Is there a gap in a weighted Motzkin chain?

Each site of an infinite chain has the states |0⟩, |u⟩, |d⟩, and H = Σhᵢ, where hᵢ acts on 2 consecutive sites as P₁ + P₂ + P₃ + P₄, with orthogonal projectors on
P₁: |0u⟩ − 2|u0⟩
P₂: |d0⟩ − 2|0d⟩
P₃: |00⟩ − |ud⟩
P₄: |du⟩
Bound Δ, the infimum of the positive spectrum over all finite defects and domain walls between zero-energy states.

All bounds are rounded outwards (lower ones down, upper ones up). The percentage width comes from the printed bounds, as does the percentage after “at least”, which is rounded down.

The moves conserve the count N(u) − N(d). Up to period 3, the repeating patterns on which no term acts are u and d.

Upper bounds. H maps a finite defect in such patterns only to other shapes and positions of it, and any positive level among these is at least Δ (z is the Bloch phase per step, tried at ±1). A search of hundreds of defects for low levels gave these examples:
- …ddd uuu… cannot move. On it H = 1.
- …uuu 0 uuu… only hops, in steps of 1. On it 5H = 5 − 2z − 2z⁻¹. At z = 1 this is 1/5.

On 3 sites, h₁+h₂ splits the strings on which it acts into connected classes:
000 0ud u0d ud0: [[10,−5,0,−5], [−5,7,−4,0], [0,−4,16,−4], [−5,0,−4,7]]/10, eigenvalues 0, 7/10, 13/10, 2
00u 0u0 u00 uud udu (and 1 more with this spectrum): [[7,−4,0,0,−5], [−4,10,−4,0,0], [0,−4,13,−5,0], [0,0,−5,5,0], [−5,0,0,0,15]]/10, characteristic polynomial (x − 1)(25x⁴ − 100x³ + 121x² − 42x + 4), eigenvalues 0.159, 0.328, 1, 1.67, …
0uu u0u uu0 (and 1 more with this spectrum): [[1,−2,0], [−2,5,−2], [0,−2,4]]/5, eigenvalues 0, 3/5, 7/5
0du d0u du0: [[9,−2,0], [−2,2,−2], [0,−2,9]]/5, eigenvalues 1/5, 9/5, 2
duu (and 1 more with this spectrum): 1

Lower bounds. Let εₘ be the least nonzero level of m consecutive terms with open ends. Terms more than 1 apart commute, so their products are ≥ 0, and ‖h‖ ≤ 1. Squaring the block and adding its translates, as Knabe did, then gives Δ ≥ (mεₘ − 1)/(m − 1). Gosset and Mozgunov's weights j(m + 1 − j) on the terms give (28/27)(ε₆ − 3/28) at m = 6. More flexibly, a semidefinite program makes Σᵢⱼhᵢhⱼ/(m − |i − j|) − γΣhᵢ/m + Y⊗1 − 1⊗Y ≥ 0 on the block, where Y acts on the excited states of m − 1 terms, within each class of strings that they connect. Over all translates Y cancels and only distant products are missing, so H² ≥ γH and Δ ≥ γ.
m | largest matrix | εₘ ≥ | in the class of | Knabe | Gosset–Mozgunov | unknowns in Y | γ | seconds
2 | 5 | 0.1585 | 00u | none | none | 4 | fails (≈ −0.68) | 0.01
3 | 12 | 0.0884 | 0000 | none | none | 50 | 0.0429 | 0.05
4 | 30 | 0.1553 | 00000 | none | none | 371 | 0.1950 | 0.1
5 | 76 | 0.1905 | 00uuuu | none | 0.0521 | 2625 | 0.199999 | 3
6 | 196 | 0.1878 | 00uuuuu | 0.0253 | 0.0836 | – | not run | 0.1

What mattered at m = 4. Each version of that inequality is limited by a worst block state (uncertified), whose products at distance 0, 1, … add up to about the best γ, in units of its energy. With Y = 0 it has 20, 30, 30, 20% of its energy on successive terms (averaged over degenerate states), whereas Y forces equal shares.
version | % of its energy in the leading parts of h | products by distance | γ
Y = 0 | P₃: 44, P₄: 34, P₁: 11, P₂: 11 | 1.000, −1.075, 0.001, 0.0001 | none
no products beyond distance 1 | P₄: 47, P₃: 41, P₁: 6, P₂: 6 | 1.000, −1.181 | none
full | P₄: 52, P₁: 24, P₂: 24 | 1.000, −0.841, 0.035, 0.001 | 0.1950

So 0.199999 ≤ Δ ≤ 1/5, a width of under 0.001% of the upper bound. The level ε₆ ≤ 0.1879, with 17, 23, 10, 10, 23, 17% of its energy on successive terms (averaged over its degenerate states), lies at least 6.0% below Δ: the ends put it inside the bulk gap.